The transverse-field Ising model on a strip of 7 edge-sharing triangles, at Γ = 1.5

With Pauli matrices on 9 sites, H = C − Γ Σ Xᵢ and C = Σ J ZᵢZⱼ over 15 bonds:
J = −1 on 1–2, 1–3, 2–3, 2–4, 3–4, 3–5, 4–5, 4–6, 5–6, 5–7, 6–7, 6–8, 7–8, 7–9, 8–9
Bound the lowest energy E₀.

Bounds are rounded outwards (lower ones down, upper ones up), and the values g(b) are rounded down before they are summed. Errors come from the printed bounds.

C is least, −15, in 2 configurations, such as all up. So −15 − 9×1.5 = −28.5 ≤ E₀ ≤ −15. Give each site half of its bonds' energy, of size at most ½Σ|J|. Xᵢ anticommutes with that, so E₀ ≥ −2×√(1.5² + 1²) − 2×√(1.5² + 1.5²) − 5×√(1.5² + 2²) ≥ −20.349.

No off-diagonal element is positive, so E₀ ≥ min Hψ/ψ over configurations, for any ψ > 0 (Barta). Take ψ = r^(C/2) with r = 0.705. If flipping site i raises C by 2bᵢ, then Hψ/ψ = Σ g(bᵢ) with g(b) = −b/2 − 1.5×0.705ᵇ, which is at least −2.371 at b = 4, −2.026 at 3, −1.746 at 2, −1.558 at 1, −1.5 at 0, −1.628 at −1, −2.018 at −2, −2.781 at −3, −4.073 at −4. The worst configuration at each value of C:
C | configurations | down spins of the worst | Hψ/ψ
−15 | 2 | {} | 5g(4) + 2g(3) + 2g(2) ≥ −19.399
−11 | 4 | {1} | 4g(4) + g(3) + 2g(2) + g(1) + g(−2) ≥ −18.578
−9 | 16 | {2} | 3g(4) + g(3) + 3g(2) + g(0) + g(−3) ≥ −18.658
−7 | 16 | {3} | 2g(4) + g(3) + 3g(2) + g(1) + g(0) + g(−4) ≥ −19.137
−5 | 36 | {1,8} | 2g(4) + 3g(2) + g(1) + g(0) + g(−2) + g(−3) ≥ −17.837
−3 | 68 | {1,4} | g(4) + g(3) + 3g(2) + g(0) + g(−1) + g(−2) + g(−4) ≥ −18.854
−1 | 84 | {2,5} | g(3) + 3g(2) + 3g(0) + g(−3) + g(−4) ≥ −18.618
1 | 110 | {3,6} | 2g(2) + 2g(1) + 3g(0) + 2g(−4) ≥ −19.254
3 | 108 | {1,4,8} | 2g(2) + 3g(0) + g(−1) + g(−2) + g(−3) + g(−4) ≥ −18.492
5 | 56 | {1,4,7} | g(1) + 4g(0) + g(−1) + g(−2) + 2g(−4) ≥ −19.35
7 | 12 | {1,4,7,8} | 2g(0) + 2g(−1) + 4g(−2) + g(−4) ≥ −18.401
So Barta's bound is E₀ ≥ −19.399.

The eigenvector certifies −18.34731 ≤ E₀ ≤ −18.34730. It has mean X ≈ 0.52, and weight ≈ 0.52 on the 2 minima of C. Optimized Barta and Rayleigh bounds, with sizes counted after symmetry, and errors from that upper end relative to the 3.3473 that it gains below −15:
  log ψ ∝ C (1 parameter): −19.386 (31%) and −17.937 (12%)
  a weight per bond (8 parameters): −19.175 (25%) and −17.974 (11%)
  + ZᵢZⱼ at distance 2 (14 parameters): −18.825 (14%) and −18.239 (3.2%)
  + all ZᵢZⱼ (20 parameters): −18.712 (11%) and −18.278 (2.1%)
  + any function of each bᵢ (27 parameters): −18.487 (4.2%) and −18.328 (0.58%)
Minimizing ⟨H⟩ subject only to ⟨O†O⟩ ≥ 0 needs no enumeration. It gives −18.767 (13%; 65 moments) with O spanned by 1 and single Paulis, −18.767 (13%; 151 moments) with bond ZZ too and −18.383 (1.1%; 990 moments, 0.4 s) with all bond strings.

The two simple lower bounds at other fields, each retuned:
Γ | anticommutation ≥ | r | Barta ≥ | E₀ ≤
0.25 | −15.19 | 0.43 | −15.18 | −15.09
1 | −17.62 | 0.627 | −17.06 | −16.46
3 | −31.07 | 0.8333 | −29.88 | −28.69
10 | −91.32 | 0.9494 | −90.77 | −90.40